Stretching zero-point energy of (E)-2-fluoroethenol

Consider the 6 bonds of (E)-2-fluoroethenol (SMILES O/C=C/F), with the dihedral C–C–O–H near 180°, leaving out all other motion: 1 is C–F (1.345 Å, a = 2.05 Å⁻¹); 2 is C–C (1.335 Å, a = 1.85 Å⁻¹); 3 is C–O (1.362 Å, a = 2.04 Å⁻¹); 4 is C–H (1.093 Å, a = 1.91 Å⁻¹); 5 is C–H (1.096 Å, a = 1.92 Å⁻¹); 6 is O–H (0.963 Å, a = 2.33 Å⁻¹). With Δrᵢ a bond's extension and aᵢ its Morse parameter, let xᵢ = aᵢΔrᵢ ∈ ℝ, pᵢ = −i∂/∂xᵢ and yᵢ = 1 − exp(−xᵢ). Wilson's kinetic matrix and B3LYP/def2-SVP force constants, rounded and without couplings under 0.4%, give symmetric matrices g and f. In cm⁻¹, H = p·gp + y·fy, with

p·gp = 9.63p₁² + 9.62p₂² + 10.2p₃² + 66.1p₄² + 66.8p₅² + 96.5p₆² − 5.4p₁p₂ − 4.6p₁p₄ − 5.6p₂p₃ − 5.7p₂p₄ − 4.9p₂p₅ − 5.3p₃p₅ − 3.3p₃p₆,
y·fy = 40200y₁² + 72400y₂² + 41900y₃² + 39100(y₄² + y₆²) + 37600y₅² + 5900y₁y₂ + 3500y₁y₃ + 2400y₁y₄ − 390y₁y₆ + 7200y₂y₃ + 570y₂y₄ + 700y₂y₅ − 440y₂y₆ + 1900y₃y₅ − 800y₃y₆.

Bound its lowest eigenvalue E. All claims are about this model, not about experiment.

Bounds, including any figure marked "at least", are rounded outwards (lower ones down, upper ones up); within lower bounds, ε and d·η/2 are rounded up, and the bonds' energies down. The percentages below come from the printed numbers.

Uncoupled, each bond would be a Morse oscillator with energy √(gᵢᵢfᵢᵢ) − gᵢᵢ/4, in all 619.787 + 832.154 + 651.193 + 1591.116 + 1568.128 + 1918.335 = 7180.713. Since |2gᵢⱼpᵢpⱼ| ≤ ε(gᵢᵢpᵢ² + gⱼⱼpⱼ²) for ε = |gᵢⱼ|/√(gᵢᵢgⱼⱼ), and likewise for f, paying for the cross terms leaves the shares (0.627, 0.225, 0.562, 0.794, 0.801, 0.947) of the gᵢᵢ and (0.866, 0.861, 0.857, 0.963, 0.969, 0.98) of the fᵢᵢ. So E ≥ 456.96 + 366.78 + 452.26 + 1392.64 + 1382.86 + 1848.43 = 5899.93, and with one quantum in bond 2 the next level is at least 6630.25.

Completing a square with any vector field F(x) gives p·gp ≥ div F − F·g⁻¹F. Take F = N(y − η) for a matrix N with diagonal d, so that div F = Σdᵢ(1 − yᵢ), and put η = f⁻¹d/2. What remains is a quadratic form, and

E ≥ tr N − d·η/2 whenever f − Nᵀg⁻¹N ⪰ 0.

For N = diag(476.4, 507.1, 467.2, 1477.5, 1456.6, 1896.5) that matrix has the pivots 13900, 36500, 17000, 3080, 1600, 4.86, and E ≥ 6281.3 − 54.01. The choice N = √(gf) makes the matrix vanish. Its trace is half the sum of the harmonic frequencies 1108.5, 1246.0, 1731.4, 3173.2, 3221.0, 3886.4, which before their rounding is at least 7183.23. It has d = (606.88, 809.38, 636.95, 1605.17, 1582.51, 1942.34) and η = (0.00641, 0.00489, 0.00668, 0.0203, 0.0208, 0.0250), whose unrounded values give d·η/2 ≤ 63.07.

From above, take the product of exp(−bᵢ(1 − mᵢ)xᵢ + bᵢyᵢ), with b = (64.61, 86.75, 64.09, 24.32, 23.72, 20.13) and means ⟨y⟩ = m = (0.00658, 0.00505, 0.00686, 0.0203, 0.0209, 0.025). Its energy is 3558.97 (kinetic) + 3559.35 (variances) + 63.60 (m·fm). Ritz's method multiplies it by polynomials in y. Each distance below is to the best opposite bound, 7120.16 or 7120.35, relative to the anharmonic correction 63.07.

method | bound | distance | time
N diagonal | ≥ 6227.29 | 1420% | 50 ms
N on bonds that meet (20 entries) | ≥ 7110.5 | 16% | 40 ms
N full (36 entries) | ≥ 7120.16 | 0.30% | 20 ms
degree 0 (1 function) | ≤ 7182.0 | 98% | 40 ms
degree 2 (28 functions) | ≤ 7123.4 | 5.1% | 40 ms
degree 4 (210 functions) | ≤ 7120.51 | 0.55% | 60 ms
degree 6 (924 functions) | ≤ 7120.36 | 0.32% | 70 ms
degree 8 (3003 functions) | ≤ 7120.35 | 0.30% | 100 ms

Temple's inequality cannot start, since 6630.25 is 490 below the trial energy. So 7120.16 ≤ E ≤ 7120.35 for (E)-2-fluoroethenol, and the uncoupled value is too high by at least 60.

Forcing some entries of N to zero, and maximizing its trace again, shows what the 5 kinds of pair with the largest |NᵢⱼNⱼᵢ| are worth; the loss is the fall in the lower bound. Couplings are relative to the geometric mean of the diagonal, and the correlation of the y's is the Ritz state's.

pairs | bonds | in g | in f | correlation | loss
(1,2) | C–F, C–C | −0.281 | 0.055 | −0.171 | 170
(2,3) | C–C, C–O | −0.283 | 0.065 | −0.178 | 170
(2,4) | C–C, C–H | −0.113 | 0.005 | −0.057 | 110
(2,5) | C–C, C–H | −0.097 | 0.007 | −0.050 | 89
(3,5) | C–O, C–H | −0.102 | 0.024 | −0.059 | 76

For other masses, recalculate the full N, and the Ritz value at degree 8 with b and m adapted to the new g. A deuteron on bond 4 makes g₄₄ = 35.61 and 6694.69 ≤ E ≤ 6694.90. A deuteron on bond 5 makes g₅₅ = 35.99 and 6701.29 ≤ E ≤ 6701.50. A deuteron on bond 6 makes g₆₆ = 51.13 and 6602.58 ≤ E ≤ 6602.77. In this model deuterium therefore prefers bond 6 (O–H), by at least 91 cm⁻¹.

Gaps and ratios use the printed bounds unless stated. Intermediate decimals and uncertified values are each rounded from full precision. The final lower bound is that of the full N, kept to eight decimals.